Weighted cluster bounds for the attractive Hubbard model on a chain with triangles, four-rings, pentagons and four sites per cell at n = 1

Spin-½ electrons move on an infinite one-dimensional lattice with sites A, B, C and D in each cell. Each cell's bonds, with the far end's cell offset in brackets, are of five types:
  α: A–C, A–B(1)
  β: B–C
  γ: B–D, C–D
  δ: A–A(1)
  ζ: B–C(1)
Coordination numbers are 4 for A, B and C, and 2 for D.

  H = −Σ_bonds t T_ij + Σ_sites U d_i,

with T_ij = Σ_σ (c†_iσ c_jσ + h.c.), n_i = n_i↑ + n_i↓ and d_i = n_i↑ n_i↓. Here t = 1 and U = −2. There is n = 1 electron per site, and e is the ground-state energy per site. How well do clusters of 2 to 7 sites, and stars, bound e from below?

Bounds are rounded outwards (lower ones down, upper ones up), and levels are rounded down unless marked “about”. Unless stated otherwise, gaps and percentages come from the printed numbers.

Single bonds. Sharing each site's terms equally among its bonds writes H − μ Σ n_i, with μ = −1, as a sum of two-site operators h.
  α, 2 per cell (1 = A, 2 = C): h = −T_12 − 0.5(d_1 + d_2) + 0.25(n_1 + n_2). With N = 0 to 4 electrons the lowest levels are 0, −0.75, 0.25 − 0.25√65 ≥ −1.7656, −0.75 and 0.
  β, 1 per cell (1 = B, 2 = C): the same h as α.
  γ, 2 per cell (1 = B, 2 = D): h = −T_12 − 0.5 d_1 − d_2 + 0.25 n_1 + 0.5 n_2. The levels are 0, 0.375 − 0.125√65 ≥ −0.6328, 0.375 − 0.125√265 ≥ −1.6599, 0.375 − 0.125√65 ≥ −0.6328 and 0.
  δ, 1 per cell (1 = A, 2 = A): the same h as α.
  ζ, 1 per cell (1 = B, 2 = C): the same h as α.
A cell has ⟨Σ n_i⟩ = 4, so e ≥ [2 × (−1.7656) − 1.7656 + 2 × (−1.6599) − 1.7656 − 1.7656 − 1 × 4]/4 ≥ −4.0370.

Stars. Give each site its own terms, with μ = −1, and half of each of its bonds. Its neighbours then enter through a single orbital 2, with hopping ½√(Σt²).
  A: Σt² = 4 × 1², so h = −T_12 − 2 d_1 + n_1, with lowest levels 0, 0.5 − 0.5√5 ≥ −0.6181, 0.5 − 0.5√17 ≥ −1.5616, 0.5 − 0.5√5 ≥ −0.6181 and 0 for N = 0 to 4.
  B and C: Σt² = 4 × 1², so h = −T_12 − 2 d_1 + n_1, with lowest levels 0, 0.5 − 0.5√5 ≥ −0.6181, 0.5 − 0.5√17 ≥ −1.5616, 0.5 − 0.5√5 ≥ −0.6181 and 0 for N = 0 to 4.
  D: Σt² = 2 × 1², so h = −√0.5 T_12 − 2 d_1 + n_1, with lowest levels 0, 0.5 − 0.5√3 ≥ −0.3661, −1, 0.5 − 0.5√3 ≥ −0.3661 and 0 for N = 0 to 4.
So e ≥ [−1.5616 + 2 × (−1.5616) − 1.0000 − 1 × 4]/4 = −2.4212.

Upper bounds come from trial states. Uncorrelated sites, filled at random so as to minimize just the on-site terms, have energy −1. A Hartree–Fock state with no appreciable local spins and about equal densities on equivalent sites gives e ≤ −2.1602. Matrix-product states of bond dimension 16, 40 and 100 give e ≤ −2.1816, −2.1987 and −2.2015. A gap is the distance from a lower bound to −2.2015, relative to the energy −1 + 2.2015 = 1.2015 gained over the uncorrelated sites.

Anderson's clusters. Averaging a ground state over the lattice's symmetries keeps its energy and gives equivalent terms equal means. The equivalent sites are B ~ C. So if a cluster operator h has the same total coefficient, for each type of term, as one cell of H − μ Σ n_i, then 4e − 4μ = ⟨h⟩, which is at least the lowest level λ of h over all sectors of particle number and Sᶻ. Each bound has its own best μ, and a cluster's means refer to a mixture of the lowest states of h with the right density. Several clusters (I, II, …) may share h, and then their λ add. In equal sharing, each of them counts once for every symmetric copy that it has per cell. The table gives the lower bound on e when each total is shared equally, and when the shares are optimized. Sites are named by position, so B1 is site B of cell 1.
row | sites | shape | bonds | largest sector | equal weights | optimized | gap | seconds
(a) | B0 C0 D0; A0 A1 B1; B0 D0 C1 | triangle; path; path | 1β 2γ; 1α 1δ; 1γ 1ζ | 9 | −3.1369 | −2.9490 | 62% | 0.2
(b) | A0 B0 C0 D0; A0 B0 A1 C1 | triangle, one dangling site; path | 1α 1β 2γ; 1α 1δ 1ζ | 36 | −2.8997 | −2.7324 | 44% | 0.2
(c) | A0 A1 B1 C1 D1; A0 B0 C0 D0 C1 | triangle, 4-ring; triangle, two dangling sites | 2α 1β 2γ 1δ; 1α 1β 2γ 1ζ | 100 | −2.6907 | −2.5140 | 26% | 0.5
(d) | A0 B1 C1 D1 C2; A0 A1 C1 A2 B2 | triangle, two dangling sites; star | 1α 1β 2γ 1ζ; 2α 2δ | 100 | −2.5629 | −2.3618 | 13% | 0.5
(e) | A0 B0 A1 B1 C1 D1 | triangle, 4-ring, one dangling site | 2α 1β 2γ 1δ 1ζ | 400 | −2.4759 | −2.4127 | 18% | 0.5
(f) | A0 B0 C0 A1 B1 C1 D1 | triangle, 4-ring, two 5-rings | 3α 2β 2γ 1δ 1ζ | 1225 | −2.5064 | −2.3832 | 15% | 2
(g) | A0 B0 A1 B1 C1 D1 C2 | triangle, 4-ring, two dangling sites | 2α 1β 2γ 1δ 2ζ | 1225 | −2.4089 | −2.3682 | 14% | 1
With equal weights (f) loses to some smaller cluster. Optimized, (d) with 5 sites beats every equal-weight row. At equal size, optimized (g) beats (f) despite having fewer bonds.

Number the sites as listed, from 1. Row (a) has bonds β 12, γ 13 23 in I, α 13, δ 12 in II and γ 12, ζ 13 in III. Its optimized weights, at μ = −0.44, round to
  h on I = −T_12 − 1.69(T_13 + T_23)/2 − 0.68(d_1 + d_2)/2 − 2.01 d_3 − 1.47(n_1 + n_2)/2 + 0.48 n_3.
  h on II = −2 T_13 − T_12 − 2.09 d_1 + 0.09 d_2 − 1.5 d_3 + 0.47 n_1 − 0.03 n_2 + 0.65 n_3.
  h on III = −0.31 T_12 − T_13 − 1.27 d_1 − 0.55 d_3 + 0.01 d_2 + 1.05 n_1 + 0.65 n_3 − 0.04 n_2.
With 0, 1, 2, … electrons the lowest levels are about 0.00, −2.26, −4.712, −4.58, −4.713, −4.60, −4.670 on I; 0.00, −1.76, −4.380, −4.375, −4.370, −2.52, −1.32 on II; 0.00, −0.32, −0.954, −0.948, −0.943, 0.52, 1.51 on III. The proved minima give e ≥ [−4.7129 − 4.3805 − 0.9541 − 0.44 × 4]/4 ≥ −2.9519. A separate certificate, not shown, has less rounded coefficients, and its own minima over all particle numbers give −2.9490.

Row (b) has bonds α 13, β 23, γ 24 34 in I and α 34, δ 13, ζ 24 in II. Its optimized weights, at μ = −0.24, round to
  h on I = −0.48 T_13 − T_23 − 0.81 T_24 − 1.19 T_34 + 0.08 d_1 + 0.13 d_2 − 1.59 d_3 − 2 d_4 + 0.14 n_1 − 0.65 n_2 + 0.28 n_3 + 0.24 n_4.
  h on II = −1.52 T_34 − T_13 − T_24 − 0.3 d_1 − 1.78 d_3 − 0.41 d_2 − 2.13 d_4 − 0.28 n_1 + 0.38 n_3 − 0.04 n_2 + 0.89 n_4.
The levels are about 0.00, −2.11, −4.596, −4.623, −4.628, −4.621, −4.596, −3.88, −3.36 on I; 0.00, −1.61, −3.85, −4.50, −5.343, −5.18, −5.20, −3.63, −2.72 on II. The proved minima give e ≥ [−4.6282 − 5.3434 − 0.24 × 4]/4 = −2.7329. A separate certificate with less rounded coefficients gives −2.7324.

Row (c) has bonds α 13 24, β 34, γ 35 45, δ 12 in I and α 13, β 23, γ 24 34, ζ 25 in II. Its optimized weights, at μ = −1.23, round to
  h on I = −1.96(T_13 + T_24)/2 − 0.61 T_34 − 1.04(T_35 + T_45)/2 − T_12 − 2.02(d_1 + d_2)/2 − 1.12(d_3 + d_4)/2 − 1.34 d_5 + 1.25(n_1 + n_2)/2 + 0.92(n_3 + n_4)/2 + 0.98 n_5.
  h on II = −0.04 T_13 − 0.39 T_23 − 0.82 T_24 − 0.14 T_34 − T_25 + 0.02 d_1 − 2.47 d_2 − 0.08 d_3 − 0.33 d_5 − 0.66 d_4 − 0.02 n_1 + 1.24 n_2 + 0.3 n_5 + 0.25 n_4.
The levels are about 0.00, −1.36, −2.93, −2.79, −3.012, −2.87, −3.015, −2.08, −1.51, 0.28, 1.82 on I; 0.00, −0.75, −2.02, −2.07, −2.121, −2.123, −2.123, −2.05, −2.02, −0.73, 0.02 on II. The proved minima give e ≥ [−3.0152 − 2.1232 − 1.23 × 4]/4 = −2.5146. A separate certificate with less rounded coefficients gives −2.5140.

Row (d) has bonds α 12, β 23, γ 24 34, ζ 25 in I and α 23 25, δ 12 24 in II. In its certificate, at μ = −0.67, h is the sum over rows of the coefficient times the average of the operators.
operators | equal share | mean at equal shares (uncertified) | optimized coefficient, rounded
T_ij on α bonds, total −2:
  I: T_12 | 1/2 | 1.13 | −0.98
  II: T_23, T_25 | 1/2 | 0.97 | −1.02
T_ij on γ bonds, total −2:
  I: T_24 | 1/2 | 0.81 | −1.63
  I: T_34 | 1/2 | 1.62 | −0.37
d_i on A, total −2:
  I: d_1 | 2/5 | 0.75 | −0.03
  II: d_1, d_4 | 2/5 | 0.21 | 0
  II: d_2 | 1/5 | 0.29 | −1.97
d_i on B and C, total −4:
  I: d_2 | 1/4 | 0.20 | −3.93
  I: d_3 | 1/4 | 0.25 | −0.09
  I: d_5 | 1/4 | 0.76 | 0.02
  II: d_3, d_5 | 1/4 | 0.21 | 0
n_i on A, total 0.67:
  I: n_1 | 2/5 | 1.72 | −0.01
  II: n_1, n_4 | 2/5 | 0.62 | 0
  II: n_2 | 1/5 | 1.04 | 0.68
n_i on B and C, total 1.34:
  I: n_2 | 1/4 | 0.85 | 1.53
  I: n_3 | 1/4 | 0.88 | −0.21
  I: n_5 | 1/4 | 1.73 | 0.02
  II: n_3, n_5 | 1/4 | 0.61 | 0
The terms that leave no choice add −T_23 − T_25 − 2 d_4 + 0.67 n_4 on I; −(T_12 + T_24)/2 on II.
The levels are about 0.00, −1.75, −4.43, −4.62, −4.842, −4.839, −4.838, −4.828, −4.826, −3.07, −2.03 on I; 0.00, −0.73, −1.927, −1.927, −1.927, −1.927, −1.927, −1.927, −1.927, −1.16, −0.61 on II. The proved minima give e ≥ [−4.8418 − 1.9275 − 0.67 × 4]/4 ≥ −2.3624. A separate certificate with less rounded coefficients gives −2.3618. Equal weights let ⟨n_5⟩ in I exceed ⟨n_3⟩ in II by 1.12, and the optimum brings both to about 1.07.

Reweighting (d) gains 0.2011, or 56% of its gap at equal weights. By the unrounded bounds of separate runs, reweighting only d_i gives 36% of that gain, only T_ij gives 31% and only n_i gives 18%. Reweighting all but d_i gives 53%, all but T_ij gives 55% and all but n_i gives 70%.

The gap 0.1603 of (d) splits among the terms of H by the difference of their uncertified means:
term | coefficient per site | mean in the bound | in the best trial state | part of the gap
T_ij on α bonds | −0.5 | 0.9543 | 0.8864 | 0.034
T_ij on β bonds | −0.25 | 0.7123 | 0.6310 | 0.020
T_ij on γ bonds | −0.5 | 1.1895 | 1.1595 | 0.015
T_ij on δ bonds | −0.25 | 0.9396 | 0.7487 | 0.048
T_ij on ζ bonds | −0.25 | 0.9601 | 0.8524 | 0.027
d_i on A | −0.5 | 0.4322 | 0.4738 | −0.021
d_i on B and C | −1 | 0.3422 | 0.3151 | 0.027
d_i on D | −0.5 | 0.1571 | 0.1372 | 0.010

Result: −2.3618 ≤ e ≤ −2.2015, a gap of 13%. The lower bound comes from the separate certificate for row (d). The best mean-field energy found, −2.1602, is too high by 0.0413 to 0.2016.